Temple and Schur bounds for Ni₆ as a strip of 4 edge-sharing triangles

All 6 sites are Ni²⁺ (s = 1). H = Σ J Sᵢ·Sⱼ over 9 bonds (model values, cm⁻¹):
J = 8 on 1–2, 3–4, 4–5, 5–6
J = −8 on 1–3, 3–5, 4–6
J = −7 on 2–4
J = 6 on 2–3
Bound E(S), the lowest energy of total spin S, and find the ground state's spin.

Bounds are rounded outwards (lower ones down, upper ones up), and the squared elements w and the terms of Schur's sum are rounded up. Errors and differences come from the printed numbers.

With S(…) summing spins, H is H₀ = −8 S₁·S₃ + 6 S(1,3)·S₂ − 8 S₄·S₆ + 8 S(4,6)·S₅ plus V = 2 S₁·S₂ − 7 S₂·S₄ + 8 S₃·S₄ − 8 S₃·S₅. If S(1,3), S(1,2,3), S(4,6) and S(4,5,6) have spins a, b, c and d, H₀ has Kambe's levels ε = −7 a(a+1) + 3 b(b+1) − 8 c(c+1) + 4 d(d+1) + 18. Piece by piece,
  2 S₁·S₂ ≥ −2×1×(1 + 1) = −4
  −7 S₂·S₄ ≥ −7×1×1 = −7
  8 S₃·S₄ ≥ −8×1×(1 + 1) = −16
  −8 S₃·S₅ ≥ −8×1×1 = −8
So V ≥ −4 − 7 − 16 − 8 = −35.

By Weyl, a sector's nth level is at least its nth ε − 35; ρ is this bound for n = 2. Its first Kambe state has ⟨H⟩ = η ≥ E, where each bond of V adds J × projection factors × the dot product of the groups it joins. V's squared elements w to other states follow from 6j symbols, and only nonzero ones are listed. Temple gives E ≥ η − Σw/(ρ − η) if η < ρ. The Schur complement gives E ≥ L if L < ρ and Σ w/(ε − 35 − L) ≤ η − L.

S = 0, 15 multiplets: (a, b, c, d) = (2, 1, 2, 1) at ε = −58, (1, 1, 2, 1) at −30, (2, 2, 2, 2) at −30, (2, 1, 1, 1) at −26, …
  η = −58 + 2×(1/2)×(−3) − 7×(−1/2)×(3/4)×(−2) + 8×(3/4)×(3/4)×(−2) − 8×(3/4)×(−1/2)×(−2) = −81.25, and ρ = −65.
  To (1, 1, 2, 1) at −30: w = (4×2 + 3×8 + 2×8)²×5/192 = 60
  To (2, 2, 2, 2) at −30: w = (−2×7 − 8 − 2×8)²×27/320 < 121.9
  To (2, 1, 1, 1) at −26: w = (−2×7 − 3×8)²×5/192 < 37.61
  To (1, 0, 1, 0) at −12: w = 8²×25/108 < 14.82
  To (1, 2, 2, 2) at −2: w = (8 + 2×8)²×1/320 = 1.8
  To (1, 1, 1, 1) at 2: w = 8²×25/576 < 2.778
  To (2, 2, 1, 2) at 2: w = (−2×7 − 8)²×1/320 = 1.5125
  To (1, 2, 1, 2) at 30: w = 8²×1/8640 < 0.007408
  Temple: E ≥ −81.25 − 240.427908/16.25 ≥ −96.05, worse than Weyl's −93.
  Schur: L = −90.21 works, as 60/25.21 + 121.9/25.21 + 37.61/29.21 + 14.82/43.21 + 1.8/53.21 + 2.778/57.21 + 1.5125/57.21 + 0.007408/85.21 ≤ 2.381 + 4.836 + 1.288 + 0.343 + 0.034 + 0.049 + 0.027 + 0.001 = 8.959 ≤ 8.96.

S = 1, 36 multiplets: (a, b, c, d) = (2, 1, 2, 1) at ε = −58, (2, 2, 2, 1) at −46, (2, 1, 2, 2) at −42, (1, 0, 2, 1) at −36, …
  η = −58 + 2×(1/2)×(−3) − 7×(−1/2)×(3/4)×(−1) + 8×(3/4)×(3/4)×(−1) − 8×(3/4)×(−1/2)×(−1) = −71.125, and ρ = −81.
  To (2, 2, 2, 1) at −46: w = (−6×7 − 3×8 − 2×8)²×3/256 < 78.8
  To (2, 1, 2, 2) at −42: w = (−2×7 − 3×8 − 6×8)²×3/256 < 86.68
  To (1, 0, 2, 1) at −36: w = (3×8 + 2×8)²×5/144 < 55.56
  To (2, 1, 1, 0) at −34: w = (−2×7 − 3×8)²×5/144 < 50.14
  To (1, 1, 2, 1) at −30: w = (8×2 + 3×8 + 2×8)²×5/768 < 20.42
  To (2, 2, 2, 2) at −30: w = (−2×7 − 8 − 2×8)²×81/1280 < 91.38
  To (2, 1, 1, 1) at −26: w = (−2×7 − 3×8)²×5/768 < 9.402
  To (1, 2, 2, 1) at −18: w = (3×8 + 2×8)²×1/2304 < 0.6945
  To (1, 1, 2, 2) at −14: w = (8 + 2×8)²×5/256 = 11.25
  To (2, 2, 1, 1) at −14: w = (−2×7 − 8)²×5/256 < 9.454
  To (2, 1, 1, 2) at −10: w = (−2×7 − 3×8)²×1/2304 < 0.6268
  To (1, 1, 1, 0) at −6: w = 8²×25/432 < 3.704
  To (1, 0, 1, 1) at −4: w = 8²×25/432 < 3.704
  To (1, 2, 2, 2) at −2: w = (8 + 2×8)²×3/1280 = 1.35
  To (1, 1, 1, 1) at 2: w = 8²×25/2304 < 0.6945
  To (2, 2, 1, 2) at 2: w = (−2×7 − 8)²×3/1280 < 1.135
  To (1, 2, 1, 1) at 14: w = 8²×5/6912 < 0.0463
  To (1, 1, 1, 2) at 18: w = 8²×5/6912 < 0.0463
  To (1, 2, 1, 2) at 30: w = 8²×1/11520 < 0.005556
  Temple fails, as η ≥ ρ.
  Schur: L = −92.88 works, as 78.8/11.88 + 86.68/15.88 + 55.56/21.88 + 50.14/23.88 + 20.42/27.88 + 91.38/27.88 + 9.402/31.88 + 0.6945/39.88 + 11.25/43.88 + 9.454/43.88 + 0.6268/47.88 + 3.704/51.88 + 3.704/53.88 + 1.35/55.88 + 0.6945/59.88 + 1.135/59.88 + 0.0463/71.88 + 0.0463/75.88 + 0.005556/87.88 ≤ 6.633 + 5.459 + 2.54 + 2.1 + 0.733 + 3.278 + 0.295 + 0.018 + 0.257 + 0.216 + 0.014 + 0.072 + 0.069 + 0.025 + 0.012 + 0.019 + 0.001 + 0.001 + 0.001 = 21.743 ≤ 21.755.

S = 2, 40 multiplets: (a, b, c, d) = (2, 1, 2, 1) at ε = −58, (2, 2, 2, 1) at −46, (2, 1, 2, 2) at −42, (1, 1, 2, 1) at −30, …
  η = −58 + 2×(1/2)×(−3) − 7×(−1/2)×(3/4) + 8×(3/4)×(3/4) − 8×(3/4)×(−1/2) = −50.875, and ρ = −81.
  To (2, 2, 2, 1) at −46: w = (−6×7 − 3×8 − 2×8)²×27/1280 < 141.9
  To (2, 1, 2, 2) at −42: w = (−2×7 − 3×8 − 6×8)²×27/1280 < 156.1
  To (1, 1, 2, 1) at −30: w = (8×2 − 3×8 − 2×8)²×5/768 = 3.75
  To (2, 2, 2, 2) at −30: w = (−2×7 − 8 − 2×8)²×189/6400 < 42.65
  To (2, 1, 1, 1) at −26: w = (−2×7 − 3×8)²×5/768 < 9.402
  To (2, 2, 1, 0) at −22: w = (−2×7 − 8)²×1/16 = 30.25
  To (1, 0, 2, 2) at −20: w = (8 + 2×8)²×1/16 = 36
  To (1, 2, 2, 1) at −18: w = (3×8 + 2×8)²×1/1280 = 1.25
  To (1, 1, 2, 2) at −14: w = (8 + 2×8)²×9/256 = 20.25
  To (2, 2, 1, 1) at −14: w = (−2×7 − 8)²×9/256 < 17.02
  To (2, 1, 1, 2) at −10: w = (−2×7 − 3×8)²×1/1280 < 1.129
  To (1, 2, 2, 2) at −2: w = (8 + 2×8)²×7/6400 = 0.63
  To (1, 1, 1, 1) at 2: w = 8²×25/2304 < 0.6945
  To (2, 2, 1, 2) at 2: w = (−2×7 − 8)²×7/6400 < 0.5294
  To (1, 2, 1, 0) at 6: w = 8²×1/432 < 0.1482
  To (1, 0, 1, 2) at 12: w = 8²×1/432 < 0.1482
  To (1, 2, 1, 1) at 14: w = 8²×1/768 < 0.08334
  To (1, 1, 1, 2) at 18: w = 8²×1/768 < 0.08334
  To (1, 2, 1, 2) at 30: w = 8²×7/172800 < 0.002593
  Temple fails, as η ≥ ρ.
  Schur: L = −88.56 works, as 141.9/7.56 + 156.1/11.56 + 3.75/23.56 + 42.65/23.56 + 9.402/27.56 + 30.25/31.56 + 36/33.56 + 1.25/35.56 + 20.25/39.56 + 17.02/39.56 + 1.129/43.56 + 0.63/51.56 + 0.6945/55.56 + 0.5294/55.56 + 0.1482/59.56 + 0.1482/65.56 + 0.08334/67.56 + 0.08334/71.56 + 0.002593/83.56 ≤ 18.77 + 13.504 + 0.16 + 1.811 + 0.342 + 0.959 + 1.073 + 0.036 + 0.512 + 0.431 + 0.026 + 0.013 + 0.013 + 0.01 + 0.003 + 0.003 + 0.002 + 0.002 + 0.001 = 37.671 ≤ 37.685.

S = 3, 29 multiplets: (a, b, c, d) = (2, 2, 2, 1) at ε = −46, (2, 1, 2, 2) at −42, (2, 2, 2, 2) at −30, (2, 3, 2, 1) at −28, …
  η = −46 + 2×(1/2)×(−1) − 7×(1/6)×(3/4)×2 + 8×(5/12)×(3/4)×2 − 8×(5/12)×(−1/2)×2 = −485/12, between −40.417 and −40.416, and ρ = −77.
  To (2, 1, 2, 2) at −42: w = (−2×7 − 8 − 2×8)²×81/1600 < 73.11
  To (2, 2, 2, 2) at −30: w = (−2×7 + 5×8 + 10×8)²×1/160 = 70.225
  To (2, 3, 2, 1) at −28: w = (−6×7 − 3×8 − 2×8)²×1/72 < 93.39
  To (1, 2, 2, 1) at −18: w = (12×2 − 3×8 − 2×8)²×1/192 < 1.334
  To (1, 1, 2, 2) at −14: w = (8 + 2×8)²×27/320 = 48.6
  To (2, 2, 1, 1) at −14: w = (−2×7 + 5×8)²×5/1728 < 1.957
  To (2, 3, 2, 2) at −12: w = (−2×7 − 8 − 2×8)²×3/200 = 21.66
  To (2, 1, 1, 2) at −10: w = (−2×7 − 8)²×3/1600 = 0.9075
  To (2, 3, 1, 0) at −4: w = (−2×7 − 8)²×5/108 < 22.41
  To (1, 2, 2, 2) at −2: w = (8 + 2×8)²×3/160 = 10.8
  To (2, 2, 1, 2) at 2: w = (−2×7 + 5×8)²×1/4320 < 0.1565
  To (2, 3, 1, 1) at 4: w = (−2×7 − 8)²×5/216 < 11.21
  To (1, 2, 1, 1) at 14: w = 8²×5/576 < 0.5556
  To (1, 1, 1, 2) at 18: w = 8²×1/320 = 0.2
  To (2, 3, 1, 2) at 20: w = (−2×7 − 8)²×1/1800 < 0.2689
  To (1, 2, 1, 2) at 30: w = 8²×1/1440 < 0.04445
  Temple fails, as η ≥ ρ.
  Schur: L = −79.85 works, as 73.11/2.85 + 70.225/14.85 + 93.39/16.85 + 1.334/26.85 + 48.6/30.85 + 1.957/30.85 + 21.66/32.85 + 0.9075/34.85 + 22.41/40.85 + 10.8/42.85 + 0.1565/46.85 + 11.21/48.85 + 0.5556/58.85 + 0.2/62.85 + 0.2689/64.85 + 0.04445/74.85 ≤ 25.653 + 4.729 + 5.543 + 0.05 + 1.576 + 0.064 + 0.66 + 0.027 + 0.549 + 0.253 + 0.004 + 0.23 + 0.01 + 0.004 + 0.005 + 0.001 = 39.358 ≤ 39.433.

Diagonalization certifies −84.9559 ≤ E(0) ≤ −84.9558. Errors from that upper end, relative to η − E ≈ −81.25 + 84.9558 = 3.7058, with Schur and Ritz keeping the lowest Kambe states exactly:
  Weyl: ≥ −93 (217%)
  Temple: ≥ −96.05 (299%)
  1 state: ≥ −90.21 (142%), ≤ −81.25 (100%)
  3 states: ≥ −85.80 (23%), ≤ −84.27 (19%)
  5 states: ≥ −85.19 (6.3%), ≤ −84.69 (7.2%)
  10 states: ≥ −84.969 (0.36%), ≤ −84.937 (0.51%)
  14 states: ≥ −84.9560 (<0.01%), ≤ −84.9555 (<0.01%)
Second-order perturbation theory, −81.25 − 60/28 − 121.9/28 − 37.61/32 − 14.82/46 − 1.8/56 − 2.778/60 − 1.5125/60 − 0.007408/88 ≈ −89.35, is too low by 119% of η − E.

For other spins Weyl gives E(4) ≥ −65 from (2, 2, 2, 2), E(5) ≥ −47 from (2, 3, 2, 2), E(6) ≥ −23 from (2, 3, 2, 3). That leaves S = 0, 1 and 2 open. With every sector diagonalized, E(0) ≤ −84.9558 and any other spin has E ≥ −81.139, so 0 is lowest, by at least 3.8168 cm⁻¹.